Casimir bounds for Fe₈ as a sulfide-bridged singly bridged double cubane

All 8 sites are Fe²⁺ (s = 2). H = Σ J Sᵢ·Sⱼ over 13 bonds (model values, cm⁻¹):
J = 150 on 1–2, 1–3, 1–4, 2–3, 2–4, 3–4, 5–6, 5–7, 5–8, 6–7, 6–8, 7–8
J = 50 on 4–5
Bound E₀, the lowest of its 390,625 energies, by splitting H into solvable pieces.

Bounds are rounded outwards (lower ones down, upper ones up). Gaps, the slack and its shares come from the printed numbers.

If H is a sum of pieces, E₀ is at least the sum of their lowest eigenvalues. S(A) sums the spins on the sites A, so S(A)² = Σ s(s+1) + 2Σ Sᵢ·Sⱼ. Two such spins of sizes a and b, coupled to c (written a ⊗ b → c), have S(A)·S(B) = [c(c+1) − a(a+1) − b(b+1)]/2. Images are under the 72 symmetries generated by (2 3), (7 8), (6 7), (1 2) and (1 6)(2 7)(3 8)(4 5).

Minimizing each bond, E₀ ≥ −12×150×2×(2 + 1) − 50×2×(2 + 1) = −11100. That would need S₄·S(1,2,3,5) = −4×6 = −24, below its minimum −18.

A star is a site with some of its neighbours. A linear program shares the couplings among stars:
  25 S₄·S(1,2,3,5) ≥ −25×2×(8 + 1) = −450; likewise S₅·S(4,6,7,8)
  75 S₁·S(2,3,4) ≥ −75×2×(6 + 1) = −1050; likewise S₂·S(1,3,4), S₃·S(1,2,4), S₆·S(5,7,8), S₇·S(5,6,8) and S₈·S(5,6,7)
  50 S₄·S(1,2,3) ≥ −50×2×(6 + 1) = −700; likewise S₅·S(6,7,8)
Pairs in several pieces get their full J: 2×75 = 150 on 1–2; 75 + 50 + 25 = 150 on 1–4; 2×25 = 50 on 4–5 (and pairs equivalent by symmetry). So E₀ ≥ −2×450 − 6×1050 − 2×700 = −8600. No weights do better: ⟨Sᵢ·Sⱼ⟩ = −14/3 on 1–2, 1–3, 1–4, 2–3, 2–4, 3–4, 5–6, 5–7, 5–8, 6–7, 6–8, 7–8; −4 on 4–5 obeys all such inequalities at this energy. But it makes S(1,2,3,4)² = 24 + 2×(−6×14/3) = −32, below its minimum 0.

Adding triangles and tetrahedra:
  75 S(1,2,3,4)² ≥ 0; likewise S(5,6,7,8)²
  50 S₄·S₅ ≥ −50×2×(2 + 1) = −300
Subtract the squares' s(s+1) terms, 600×6 = 3600. So E₀ ≥ −300 − 3600 = −3900. Bicliques such as S(1,2)·S(3,4) gain nothing.

S(A)², S(B)² and S(A)·S(B) commute, so mixed pieces are solvable too, bonded or not:
  25 S₄·S(1,2,3,5) + 5 S(1,2,3,5)² is least at 2 ⊗ 5 → 3: 25×(−12) + 5×30 = −150 [2 images]
  45 S₁·S(2,3,4) + 20 S(2,3,4)² is least at 2 ⊗ 2 → 0: 45×(−6) + 20×6 = −150 [6 images]
  −10 S₄·S(6,7,8) + 5 S(6,7,8)² is least at 2 ⊗ 2 → 4: −10×4 + 5×6 = −10 [2 images]
Pairs in several pieces get their full J: 2×45 + 40 + 2×10 = 150 on 1–2; 45 + 2×40 + 25 = 150 on 1–4; 10 − 10 = 0 on 1–5; 2×25 = 50 on 4–5 (and pairs equivalent by symmetry). Subtract the squares' s(s+1) terms, 430×6 = 2580. So E₀ ≥ −2×150 − 6×150 − 2×10 − 2580 = −3800.

Any state's mean energy bounds E₀ from above. A collinear state with 2, 3, 5, 6 down frustrates 1–4, 2–3, 5–6, 7–8 and gives −8×600 − 200 + 4×600 = −2600. In a coupled state Sᵢ acts as gᵢS(A) (projection theorem), with g = 1 at first. Joining A to B adds the energy K times the product S(A)·S(B), where K = Σ J gᵢgⱼ over the bonds between them:
  S₃ with S₄, 2 ⊗ 2 → 0: product (0 − 6 − 6)/2 = −6, K = 150, energy −900.
  S₁ with S₂, 2 ⊗ 2 → 0: product (0 − 6 − 6)/2 = −6, K = 150, energy −900.
  S₇ with S₈, 2 ⊗ 2 → 0: product (0 − 6 − 6)/2 = −6, K = 150, energy −900.
  S₅ with S₆, 2 ⊗ 2 → 0: product (0 − 6 − 6)/2 = −6, K = 150, energy −900.
So E₀ ≤ −4×900 = −3600, with S = 0.

method | certified E₀ | relative gap to −3687.6
13 bonds | ≥ −11100.0 | 201%
+ 46 stars | ≥ −8600.0 | 133%
+ 10 triangles and tetrahedra | ≥ −3900.0 | 5.8%
+ 6 bicliques | ≥ −3900.0 | 5.8%
10 pieces as above | ≥ −3800.0 | 3.0%
SDP, ⟨O†O⟩ ≥ 0 for O linear in the spins (5 moments, <0.1 s) | ≥ −3900.1 | 5.8%
SDP, O quadratic (37 moments, <0.1 s) | ≥ −3703.8 | 0.44%
collinear | ≤ −2600.0 | 29%
coupled | ≤ −3600.0 | 2.4%
matrix-product state (5 multiplets kept, S = 0, 0.6 s) | ≤ −3687.6 | 0

Uncertified ⟨Sᵢ·Sⱼ⟩, averaged over images, in the matrix-product state (coupled state in brackets): −2.00 (−2.00) on 1–2, −1.93 (−2.00) on 1–4, −3.05 (0.00) on 4–5. The last split's slack, −3687.6 + 3800 = 112.4, divides among its pieces by how far their means in that state (from unrounded correlations) exceed their minima:
piece | mean | minimum | share with images
45 S₁·S(2,3,4) + 20 S(2,3,4)² | −141.0 | −150 | 48%
25 S₄·S(1,2,3,5) + 5 S(1,2,3,5)² | −132.5 | −150 | 31%
−10 S₄·S(6,7,8) + 5 S(6,7,8)² | 1.6 | −10 | 21%